Bounds on BH₃⁶⁺ (centred triangle, R = 1.25 bohr) carried over from other molecules

Two electrons move in the continuum around fixed nuclei: B, H(2) and H(3) form an equilateral triangle, at a distance R from H(1) at its centre, where R = 1.25. In atomic units Ĥ = h₁ + h₂ + 1/r₁₂, with h = −∇²/2 − 1/r_H(1) − 5/r_B − 1/r_H(2) − 1/r_H(3). Energies omit the nuclear repulsion, 2·1/1.25 + 5/1.25 + 1/2.165 + 2·5/2.165 ≈ 10.681. The point group is C2v, with H(1) at (0, 0, −0.63), B at (0, 0, 0.63), H(2) at (0, 1.08, −1.25) and H(3) at (0, −1.08, −1.25). How well do certified results for other charges and sizes bound the energy E of its lowest singlet and triplet, with no new integral?

Bounds are rounded outwards (lower ones down, upper ones up), with L/κ and its weighted sum rounded down and the cost of missing charge up. Percentages come from the printed numbers.

Let another molecule have the certified lower bound L, and fit on some of these centres when enlarged κ times. Scaling gives κT − ΣZ/r + 1/r₁₂ ≥ L/κ with its charges Z, where T is the kinetic energy. Averaging over equivalent placings shares those charges out. From a library of solved molecules of comparable charge and size, a linear program picks some, with weights w that use no more repulsion than Ĥ has (Σw ≤ 1), and leave a share t = 1 − Σwκ ≥ 0 of T. If charges totalling z are missing once w is rounded down, they and tT are bounded like a hydrogenic atom, which costs z²/t for singlets and 5z²/(8t) for triplets. Then E is at least Σ wL/κ less that cost. Each row names a molecule, its charges and the centres that it is put on, and κ is the first two centres' distance here over that in the molecule (rounded up if irrational). The linear program is run with molecules of up to two, three and then four centres, and a run is left out if it closes under a tenth of the remaining gap to the direct upper bound below.

singlets of diatomics | L | κ | Z at H(1) | Z at B | Z at H(2) | L/κ | w
BeHe⁴⁺ (4, 2) on B, H(2) | −14.991 | 2.165064/3 ≈ 0.72169 | 0 | 4 | 1 | −20.773 | 0.272
BeLi⁵⁺ (4, 3) on B, H(2) | −16.063 | 2.165064/2.5 ≈ 0.86603 | 0 | 4 | 1.5 | −18.548 | 0.318
BHe⁵⁺ (5, 2) on B, H(1) | −25.252 | 1.25/1.25 = 1 | 2 | 5 | 0 | −25.252 | 0.176
NC¹¹⁺ (7, 6) on B, H(1) | −56.939 | 1.25/1 = 1.25 | 6 | 7 | 0 | −45.552 | 0.107
OBe¹⁰⁺ (8, 4) on B, H(2) | −65.566 | 2.165064/1.25 ≈ 1.73206 | 0 | 8 | 2 | −37.855 | 0.125
weighted sum |  | 0.99795472 | 0.994 | 4.989 | 0.999 | −25.5989 | 0.998

With z = 0.006 + 0.011 + 2·0.001 and t = 0.00204528, E ≥ −25.5989 − 0.1766 = −25.7755. From above, the library's best singlet trial function for this shape, that of BeH₃⁵⁺ (1, 4, 1, 1) on H(1), B, H(2), H(3), with κ = 1, has T ≤ 13.563, 1/r₁₂ ≤ 2.177 and Σ1/r ≥ 1.646 at H(1), 7.338 at B and 0.935 at H(2)/H(3), so E ≤ 13.563 + (2.177 − 1.646 − 5·7.338 − 2·0.935) ≤ −24.466.

triplets of diatomics | L | κ | Z at H(1) | Z at B | Z at H(2) | L/κ | w
BeHe⁴⁺ (4, 2) on B, H(2) | −11.689 | 2.165064/3 ≈ 0.72169 | 0 | 4 | 1 | −16.197 | 0.498
BLi⁶⁺ (5, 3) on B, H(1) | −21.731 | 1.25/1.5 = 5/6 | 3 | 5 | 0 | −26.078 | 0.056
BLi⁶⁺ (5, 3) on B, H(2) | −19.815 | 2.165064/2.5 ≈ 0.86603 | 0 | 5 | 1.5 | −22.881 | 0.112
B₂⁸⁺ (5, 5) on H(1), B | −34.001 | 1.25/1 = 1.25 | 5 | 5 | 0 | −27.201 | 0.166
OBe¹⁰⁺ (8, 4) on B, H(2) | −49.039 | 2.165064/1.25 ≈ 1.73206 | 0 | 8 | 2 | −28.313 | 0.166
weighted sum |  | 149712841/150000000 | 0.998 | 4.99 | 0.998 | −21.3045 | 0.998

With z = 0.002 + 0.01 + 2·0.002 and t = 287159/150000000, E ≥ −21.3045 − 0.0836 = −21.3881.

triplets of up to three centres | L | κ | Z at H(1) | Z at B | Z at H(2) | L/κ | w
LiH₂³⁺ (3, 1, 1) on B, H(1), H(2) | −6.839 | 1.25/2.5 = 0.5 | 1 | 3 | 0.5 | −13.678 | 0.123
LiHe₂⁵⁺ (3, 2, 2) on B, H(1), H(2) | −10.130 | 1.25/2 = 0.625 | 2 | 3 | 1 | −16.208 | 0.385
CH₂⁶⁺ (6, 1, 1) on B, H(1), H(2) | −25.284 | 1.25/1 = 1.25 | 1 | 6 | 0.5 | −20.228 | 0.104
FLi¹⁰⁺ (9, 3) on B, H(2) | −55.059 | 2.165064/1.25 ≈ 1.73206 | 0 | 9 | 1.5 | −31.789 | 0.228
BH₂⁵⁺ (5, 1, 1) on B, H(2), H(3) | −17.088 | 2.165064/2 ≈ 1.08254 | 0 | 5 | 1 | −15.786 | 0.157
weighted sum |  | 0.99699346 | 0.997 | 4.985 | 0.9975 | −19.7525 | 0.997

With z = 0.003 + 0.015 + 2·0.0025 and t = 0.00300654, E ≥ −19.7525 − 0.1100 = −19.8625. From above, the library's best triplet trial function for this shape, that of BeH₃⁵⁺ (1, 4, 1, 1) on H(1), B, H(2), H(3), with κ = 1, has T ≤ 9.761, 1/r₁₂ ≤ 0.735 and Σ1/r ≥ 2.334 at H(1), 4.816 at B and 1.271 at H(2)/H(3), so E ≤ 9.761 + (0.735 − 2.334 − 5·4.816 − 2·1.271) ≤ −18.460.

Solving this system directly shows the losses. In brackets is each bound's distance from the direct upper bound, relative to the ionization energy (the ion's ground energy, from a separate trial function, less this level's upper bound: −14.228 + 25.489 = 11.261 for ¹A₁, −14.228 + 19.031 = 4.803 for ³A₁):

spin | direct enclosure | direct, without electron repulsion | carried lower bounds | carried upper bound
singlet | [−25.4897378, −25.4897272] | −28.470 (26%) | −25.7755 (2.5%) | −24.466 (9.1%)
triplet | [−19.031716, −19.031436] | −19.956 (19%) | −21.3881 (49%), −19.8625 (17%) | −18.460 (12%)

The carried bounds alone put the triplet at least 4.6035 above the singlet.